The Hartree–Fock weight in sextet FeF, from energy moments

FeF has a bond of 1.79 Å, with z pointing from Fe to F. Ĥ is the Coulomb Hamiltonian of 5 electrons (30 more are frozen) in 17 orbitals: 9σ¹ 4π² 1δ¹ 10σ¹ of Hartree–Fock (ROHF) in def2-TZVP, and the 12 virtual combinations with the largest summed exchange integrals with them. Its rounded integrals define a finite-basis problem, not the continuum one. Energies are in mEh, with totals counted from E(ROHF) = −1361.960 Eh. The spin-averaged Fock levels are 9σ −187 (99% on Fe), 4π −186 (99% on Fe), 1δ −167 (100% on Fe), 10σ −112 (94% on Fe), 11σ 2019, 5π 2753, 12σ 2789, 2δ 2889/4437, 1φ 4303, 6π 4444, 13σ 4455 and 3δ 4457. Percentages are uncertified weights of orbitals on atoms and, below, of vectors in excitations i → a of the ROHF determinant (only the largest are listed).

ψ is the lowest of 1582 ⁶A₁ states (in C₂v), with energy E₀. Bound w = |⟨Φ|ψ⟩|², for the ROHF determinant Φ, from its Lanczos coefficients a_k (diagonal) and b_k, which encode its energy moments, and a sharp floor under the second level. Bounds are rounded outwards. Widths are taken from the printed bounds; other table entries, intermediate steps and diagnostics use unrounded values.

As exceptions, (V/D)², the share of the variance and the share of the slack come from the printed numbers.

The second ⁶A₁ level (98% 10σ → 11σ), rounded down, is β = 1809. A verified Cholesky factorization of Ĥ − β plus a rank-one term proves that only ψ lies below it (this step needs the whole matrix, and is not timed below). So w is Φ's whole weight below 1809. These are the heaviest excitations in ψ, each with the norm V and mean energy D of its part of ĤΦ, and the first-order weight (V/D)² (all uncertified):
excitation | coupling V | energy D | (V/D)² | weight in ψ
9σ 4π → 5π 12σ | 200 | 5468 | 0.0013 | 0.0011
4π 1δ → 5π 2δ | 197 | 5530 | 0.0013 | 0.0011
4π² → 5π² | 138 | 5296 | 0.00068 | 0.00053
9σ 1δ → 12σ 2δ | 124 | 5433 | 0.00052 | 0.00041
9σ 4π → 6π 13σ | 186 | 8822 | 0.00044 | 0.00041

Their V² make up 57% of the variance, b₁² = 509.42². With a₁ = 0, Cantelli's inequality gives w ≥ 1809²/(1809² + 509.42²) ≈ 0.926. Next, a₂ = 7402.97, so the Ritz values are 3701.485 ∓ √(3701.485² + 509.42²) = −34.89 and 7437.86. As E₀ is below the first, averaging (Ĥ − 7437.86)² in Φ gives w ≤ (509.42² + 7437.86²)/7472.75² ≈ 0.9954 (Gauss). For the other side, the pivots of the Lanczos matrix minus β start from d₁ = −1809, with d₂ = 7402.97 − 1809 + 509.42²/1809 = 5737.4. Closing the chain with a* = β + b₂²/d₂ = 1809 + 1614.99²/5737.4 = 2263.6 makes β an eigenvalue, with the levels −41.1, 1809 and 7898.7 (Gauss–Radau) and the lowest eigenvector (1, −0.0807, 0.0566). No spectrum with these moments has less weight below β (Chebyshev–Markov–Stieltjes), so w ≥ 1/(1 + 0.0807² + 0.0566²) ≈ 0.9903.

Repeating this for 6 steps (7 ms to find a_k and b_k), the lowest levels also enclose E₀ (Lehmann, Ritz). The last column uses the uncertified w = 0.994632:
k | a_k | b_k | d_k | a* | E₀ ≥ | E₀ ≤ | w ≥ | w ≤ | width/(1 − w)
1 | 0 | 509 | −1809 | 1666 | −143.5 | 0 | 0.926 | 1 | 14
2 | 7403 | 1615 | 5737 | 2264 | −41.2 | −34.8 | 0.9903 | 0.9954 | 0.95
3 | 7882 | 1920 | 5619 | 2465 | −36.89 | −36.49 | 0.99426 | 0.99469 | 0.080
4 | 14467 | 3721 | 12002 | 2963 | −36.583 | −36.554 | 0.994613 | 0.994648 | 0.0065
5 | 8693 | 5337 | 5730 | 6780 | −36.5703 | −36.5618 | 0.994629 | 0.994642 | 0.0024
6 | 9482 | 3417 | 2701 | 6131 | −36.5686 | −36.5663 | 0.9946316 | 0.9946357 | 0.00076

At k = 3, 87% of the slack is in the lower bound, whose spectrum puts 0.00065 at 1809. The true second level has 2.1×10⁻⁵, and the heaviest excited levels have 0.00011 at 4886 (33% 9σ 4π → 11σ 5π), 0.0034 at 5900 (35% 4π 1δ → 5π 2δ) and 0.0013 at 8986 (38% 9σ 4π → 6π 13σ), uncertified. Lowering β to 886 or 333 would leave w ≥ 0.9934 or 0.9883. Knowing E₀ = −36.57 would give Eckart's w ≥ 1809/1845.57 ≈ 0.980, and Gordon's w ≤ 1/(1 + (36.57/509.42)²) ≈ 0.995, and then [0.99398, 0.99465] at k = 2, [0.994606, 0.994638] at k = 3 and [0.9946305, 0.9946343] at k = 4.

Varying Fe–F, with new orbitals each time:
Fe–F | b₁ | a₂ | b₂ | β | w ≥ (Cantelli) | w at k = 2 | w later | heaviest excitation
1.60 Å | 507 | 7353 | 1648 | 1845 | 0.929 | [0.9903, 0.9954] | [0.9903, 0.9954] at k = 2 | 0.11% 4π 1δ → 5π 2δ
1.79 Å | 509 | 7403 | 1615 | 1809 | 0.926 | [0.9903, 0.9954] | [0.9903, 0.9954] at k = 2 | 0.11% 9σ 4π → 5π 12σ
2.00 Å | 510 | 7452 | 1592 | 1656 | 0.913 | [0.9898, 0.9954] | [0.99429, 0.99477] at k = 3 | 0.12% 9σ 4π → 5π 12σ
2.10 Å | 509 | 7472 | 1584 | 1572 | 0.904 | [0.9894, 0.9955] | [0.99430, 0.99482] at k = 3 | 0.12% 9σ 4π → 5π 12σ